Bounds on the spin states of a dimer of σ-, π- and δ-bonded ions with seven electrons

The cluster has eight orbitals and seven electrons, with model parameters in eV:
- ions A and B: orbitals σ, π, π′ and δ at ε = 0, with π, π′ and δ raised by 0.5; U = 3, J = 0.7
Each atom has Σ εᵢnᵢ + U Σ nᵢ↑nᵢ↓, plus Kanamori's (U − 5J/2)nᵢnⱼ − 2J Sᵢ·Sⱼ + J(c†ᵢ↑c†ᵢ↓cⱼ↓cⱼ↑ + h.c.) for each pair of its orbitals. The hopping −t Σσ (c†ᵢσ cⱼσ + h.c.) has t = 1.6 for A(σ)–B(σ); t = 0.8 for A(π)–B(π) and A(π′)–B(π′); t = 0.2 for A(δ)–B(δ).

E(S) is this finite model's lowest energy with total spin S, measured from 10.6 eV, the rounded minimum without hopping. Which spin is lowest, and how much of the Hilbert space does a proof need?

Bounds are rounded outwards (lower ones down, upper ones up, after a tiny safety margin that can shift even round values). Unless stated otherwise, differences and percentages come from the printed numbers.

Write n(s) for an atom with n electrons and spin s. The atomic multiplets used below are
- A and B: 2(1) at 1.4 and 1.9; 3(3/2) at 3.7 and 4.2; 3(1/2) at 5.8 and 6.3; 4(2) at 6.9; 4(1) at 9.540, 9.7 and 11.1; 4(0) at 10.940 and 11.1; 5(3/2) at 14.7 and 15.2; 5(1/2) at 16.8 and 17.3

Sort the states of spin S into classes by the multiplet on each atom, merging classes that differ by a symmetry of the bond pattern. If a state's parts have lengths xₖ, then ⟨H⟩ ≥ Σ fₖxₖ² − 2Σ τₖₗxₖxₗ, where fₖ is class k's atomic energy and τₖₗ, for l < k, is the norm of the hopping between two classes. So this comparison matrix's lowest eigenvalue bounds E(S) from below. H also conserves the parity of the electron count in each of {A(σ), B(σ)}, {A(π), B(π)}, {A(π′), B(π′)} and {A(δ), B(δ)}, so each parity sector can have its own matrix, and E(S) is at least the least of their bounds. Numerically a lowest state lies in (even, even, even, odd) for S = 1/2 and (odd, even, even, even) for S = 7/2. There the matrix has 56 classes for S = 1/2 and one class for S = 7/2, of which the table lists the main ones. Hopping within a class lowers f by the amount shown.

class | A B | f | τ to earlier rows, S = 1/2 | τ to earlier rows, S = 7/2 | x² at the bound, S = 1/2 | true weight
1 | 4(2) 3(3/2) | 0 | 0.0500 within | no such state | 0.218 | 0.594
2 | 4(2) 3(3/2) | 0.5 | no such state | 1.60 within | – | –
3 | 4(1) 3(3/2) | 2.8 | 0.915 to 1, 0.206 within | no such state | 0.118 | 0.073
4 | 4(1) 3(3/2) | 3.14 | 1.59 to 1, 0.411 to 3, 0.0140 within | no such state | 0.075 | 0.103
5 | 4(1) 3(3/2) | 4.2 | 0.894 to 1, 0.191 to 3, 0.0333 within | no such state | 0.043 | 0.030
6 | 4(1) 3(1/2) | 4.9 | 0.936 to 3, 1.16 to 4, 0.686 to 5, 0.392 within | no such state | 0.102 | 0.030
7 | 4(1) 3(1/2) | 5.24 | 1.64 to 3, 0.197 to 4, 0.581 to 6, 0.0647 within | no such state | 0.039 | 0.011
8 | 5(3/2) 2(1) | 14.7 + 1.9 − 10.6 = 6 | 1.79 to 1, 0.462 to 3, 0.0593 to 4, 1.31 to 6, 0.838 to 7 | no such state | 0.040 | 0.051
9 | 5(3/2) 2(1) | 15.2 + 1.4 − 10.6 = 6 | 1.26 to 1, 0.271 to 3, 0.0471 to 5, 0.971 to 6 | no such state | 0.033 | 0.033
10 | 4(0) 3(1/2) | 6.3 | 0.902 to 6, 1.01 to 7, 0.714 within | no such state | 0.025 | 0.004
11 | 4(1) 3(1/2) | 6.3 | 0.937 to 3, 0.471 to 5, 0.285 to 6, 0.667 to 9, 0.695 to 10, 0.168 within | no such state | 0.030 | 0.002
12 | 4(0) 3(1/2) | 6.64 | 1.74 to 6, 0.188 to 7, 1.01 to 10, 0.150 within | no such state | 0.020 | 0.003
13 | 5(1/2) 2(1) | 16.8 + 1.9 − 10.6 = 8.1 | 1.85 to 3, 0.838 to 4, 0.653 to 6, 0.275 to 7, 1.13 to 10, 0.799 to 12 | no such state | 0.024 | 0.009
14 | 5(1/2) 2(1) | 17.3 + 1.4 − 10.6 = 8.1 | 1.33 to 3, 0.667 to 5, 0.402 to 6, 0.983 to 10, 0.238 to 11 | no such state | 0.020 | 0.003
the rest | … | … | … | … | 0.213 | 0.054

With their entries unrounded, the whole matrices' lowest eigenvalues are at least −3.566 and −1.101. Next, keep all states below a cut in f. Alone they give an upper bound. Keeping their coupling to the rest, whose own block is replaced by floors from its comparison matrix, gives a lower bound. For S = 1/2 the cuts keep 8, 62, 452, 1858 and 2336 of 2352 states. The last row is a verified diagonalization, and the others took 56 s in all.

method | E(1/2) | E(3/2) | E(5/2) | E(7/2)
classes by charge alone | ≥ −3.156 | ≥ −2.710 | ≥ −1.981 | ≥ −1.101
classes by multiplet | ≥ −3.969 | ≥ −3.953 | ≥ −2.505 | ≥ −1.101
classes by multiplet and parity | ≥ −3.566 | ≥ −3.548 | ≥ −2.360 | ≥ −1.101
cut at 1 eV | [−3.566, −0.199] | [−3.548, −0.399] | [−2.360, −0.699] | [−1.101, −1.099]
cut at 3 eV | [−3.566, −0.500] | [−3.548, −0.625] | [−1.795, −0.734] | [−1.101, −1.099]
cut at 6 eV | [−3.251, −1.321] | [−2.550, −1.336] | [−1.725, −1.210] | [−1.101, −1.099]
cut at 10 eV | [−2.209, −2.104] | [−2.075, −2.048] | [−1.725, −1.724] | [−1.101, −1.099]
cut at 16 eV | [−2.176, −2.174] | [−2.075, −2.074] | [−1.725, −1.724] | [−1.101, −1.099]
all states | [−2.1759, −2.1758] | [−2.0744, −2.0743] | [−1.7248, −1.7247] | [−1.1001, −1.0999]

For S = 1/2 the multiplet bound in the sector shown misses the last row's upper end by 1.3902 eV, or 64% of |E(1/2)|, which measures the gain from hopping. Making the true state's couplings between classes all negative accounts for 16% of the unrounded slack; that part is interference around loops of classes. Finer classes needn't help: for S = 1/2, 3/2 and 5/2, splitting the charge classes by multiplet lowers the bound. The ground state is a doublet, and the quartet is 101.4 to 101.6 meV higher. Given its upper bound, the rows down to the cut at 10 eV already exclude the other spins shown. Successive intervals from S = 1/2 are in the ratio 1 : 3.44 : 6.16, where a Heisenberg coupling gives 1 : 5/3 : 7/3 and pure double exchange gives equal ones.

With every hopping scaled, the bound by multiplet and parity and a numerical eigenvector give these brackets.

factor | E(1/2) | E(3/2) | E(5/2) | E(7/2) | width/|E(1/2)|
0.25 | [−0.1886, −0.1804] | [−0.218, −0.205] | [−0.2228, −0.2128] | [−0.20001, −0.19999] | 4.5%
0.5 | [−0.717, −0.614] | [−0.774, −0.626] | [−0.662, −0.562] | [−0.40001, −0.39999] | 17%
1.5 | [−7.905, −4.529] | [−7.319, −4.131] | [−4.572, −3.353] | [−1.90001, −1.89999] | 75%
2 | [−12.545, −7.306] | [−11.282, −6.528] | [−6.918, −5.180] | [−2.70001, −2.69999] | 72%